The mixture A₁₀B in a three-dimensional trap, with Gaussian forces

Ten bosons A of mass 2 and one particle B of mass 1 move in ℝ³, each with p²/2m + ½mx² (ħ = ω = 1). A pair at distance r has V = 0 for AA and V = 0.4 exp(−r²) for AB. E is the ground-state energy.

Bounds, including those on the pairs' levels, are rounded outwards (lower ones down, upper ones up). The gap and percentages come from the printed numbers.

The total mass is 20 + 1 = 21. Post's identity makes H − 3/2 a sum of pair terms ½wp² + ½kr² + V, with k = mm′/21 and w = (m + m′)²/(21mm′). Bazley's projection certifies their levels.
pair | number | k | w | √(wk) | first order | level ≥
AA | 45 | 4/21 | 4/21 | 0.19048 | 0.2857 + 0 | 0.2857
AB | 10 | 2/21 | 3/14 | 0.14286 | 0.2143 + 0.1012 | 0.2929
So E ≥ 1.5 + 45 × 0.2857 + 10 × 0.2929 = 17.2855.

The internal kinetic energy of A₁₀ can be reshared, since any normalized mix of pᵢ − P/N, pⱼ − P′/N′ and two species' relative momentum is conjugate to r, with P and P′ their total momenta. A share s from N bosons of total mass M gives like pairs w = 4s/M, and n unlike pairs √w = Σ√(s(N − 1)²/Mn) + √((M + M′)²/21MM′n). A gives 0.973 (was 20/21) to AA and 0.027 (was 1/21) to AB (0.16 s to optimize).
pair | w, rounded down | √(wk) | first order | level ≥
AA | 0.973 × 1/5 ≥ 0.19460 | 0.1925 | 0.2888 + 0 | 0.2887
AB | [√(0.027 × 81/200) + √(21/200)]² ≥ 0.18370 | 0.13227 | 0.1984 + 0.1083 | 0.2810
Now E ≥ 1.5 + 45 × 0.2887 + 10 × 0.2810 = 17.3015.

From above take exp(−½Σar²), with a = 0.19 for AA and 0.065 for AB. A pair has ⟨r²⟩ = (3/2)R and ⟨exp(−r²)⟩ = (1 + R)^(−3/2), where R is its resistance in a network of conductances a. Modes within A have stiffness 10 × 0.19 + 1 × 0.065 = 1.965. Energies are rounded up.
pair | R | (3/4)a(1/m + 1/m′) | (3/4)kR | ⟨V⟩ | all such pairs
AA | 2/1.965 ≈ 1.01781 | 0.14250 | 0.14541 | 0 | 12.95595
AB | (9/10)/1.965 + 1/0.6500 ≈ 1.9965 | 0.07313 | 0.14261 | 0.07712 | 2.92860
With the centre of mass, E ≤ 17.3846.

So 17.3015 ≤ E ≤ 17.3846. The gap 0.0831 is 11% of the trial state's Σ|⟨V⟩| = 0.771, and resharing closed 16% of Post's. Gaussians of the unrounded widths overshoot the reshared levels by totals of 0.0048 for AA and 0.0774 for AB, leaving 0.0009 for the trial state's extra kinetic energy and rounding.

Changing only AB gives:
V for AB | A's share to AB | Post | reshared | upper
−0.4 exp(−r²) | 0.1 | 15.221 | 15.310 | 15.352
0.2 exp(−r²) | 0.033 | 16.944 | 16.949 | 16.973
0.8 exp(−r²) | 0.025 | 17.752 | 17.773 | 18.069